Quantum Max Cut on a graph with 7 vertices and 10 edges

On 7 qubits, hᵢⱼ = (1 − SWAPᵢⱼ)/2 projects on a singlet. Bound the top eigenvalue λ of Σ hᵢⱼ over the 10 edges 1–2, 2–3, 2–5, 3–4, 4–5, 4–6, 4–7, 5–6, 5–7, 6–7.

Bounds are rounded outwards (lower ones down, upper ones up). Percentages come from the printed bounds, and the share of λ that the matching achieves is rounded down.

Any state's score bounds λ from below. A maximum cut, {1,3,5,7} | {2,4,6}, misses 4–6, 5–7, and scores 8/2 as a product state. Singlets on the matching 2–3, 4–7, 5–6 leave 1/4 on the other edges, and score 3 + 7/4 = 4.75.

From above, a star of d edges has Σh ≤ (d+1)/2, so the positive parts of 2⟨h⟩ − 1 form a fractional matching. Its dual, yᵢ + yⱼ ≥ 1 with y = 1 on {2} and 1/2 on {3…7} (0 elsewhere), gives λ ≤ (10 + 3.5)/2 = 6.75.

Squares of Hermitian operators are nonnegative, and expand by h² = h and {hᵢⱼ, hᵢₖ} = (hᵢⱼ + hᵢₖ − hⱼₖ)/2.
  (2 − (h₁₂ + h₂₃ + h₂₅))² = 4 − 2(h₁₂ + h₂₃ + h₂₅) − 0.5(h₁₃ + h₁₅ + h₃₅), weight 16
  (9 − 4(h₃₄ + h₄₅ + h₄₆ + h₄₇))² = 81 − 32(h₃₄ + h₄₅ + h₄₆ + h₄₇) − 8(h₃₅ + h₃₆ + h₃₇ + h₅₆ + h₅₇ + h₆₇), weight 1
  (3 − 2(h₅₆ + h₅₇ + h₆₇))² = 9 − 6(h₅₆ + h₅₇ + h₆₇), weight 4
The weighted sum is ≥ 0, with constant 16×4 + 81 + 4×9 = 181. Dropping non-edges, each coefficient of −h should reach 32:
  1–2: 16×2 = 32
  2–3: 16×2 = 32
  2–5: 16×2 = 32
  3–4: 32
  4–5: 32
  4–6, 4–7: 32
  5–6, 5–7: 8 + 4×6 = 32
  6–7: 8 + 4×6 = 32
So λ ≤ 181/32 < 5.6563.

Diagonalization certifies 5.45160 ≤ λ ≤ 5.45161. Measured from the lower end, the stars are 24% off and these squares 3.8%. At level k of a hierarchy, a semidefinite program finds the best sum of squares of degree-k polynomials in Paulis or swaps:
  Pauli level 1 (16 moments): λ ≤ 7.0001, 28% off
  swap level 1 (81 moments): λ ≤ 5.4567, 0.094% off
  Pauli level 2 (81 moments): λ ≤ 5.45161, <0.001% off
  swap level 2 (141 moments, 1 s): λ ≤ 5.45161, <0.001% off

Uncertified ⟨h⟩ at swap level 1 (in brackets, the top eigenstate), for one edge of each symmetry class: 0.67 (0.66) on 1–2, 0.65 (0.65) on 2–3, 0.66 (0.65) on 2–5, 0.74 (0.74) on 3–4, 0.71 (0.74) on 4–5, 0.27 (0.25) on 4–6, 0.27 (0.25) on 5–6, 0.96 (1.00) on 6–7. The relaxation puts 7.504 on the 21 pairs within {1…7}, where a total spin ≥ 1/2 allows (7 − 1)(7 + 3)/8 = 7.5. That constraint alone gives 5.4565, closing 4% of the gap.

Total spin 7/2 scores 0. For each lower total spin S, the top eigenvalue, and its bound from swap level 1 with ⟨hS²⟩ = S(S+1)⟨h⟩ imposed:
  S = 5/2, irrep [6,1], dimension 7 − 1 = 6: 2.774; bound 2.775
  S = 3/2, irrep [5,2], dimension 21 − 7 = 14: 4.597; bound 4.641
  S = 1/2, irrep [4,3], dimension 35 − 21 = 14: x/2 ≈ 5.452, where x³ − 26x² + 220x − 604 = 0; bound 5.456
Only S = 1/2 has a bound reaching λ.

By the printed squares alone, the matching achieves 4.75/5.6563 ≥ 83.9% of λ.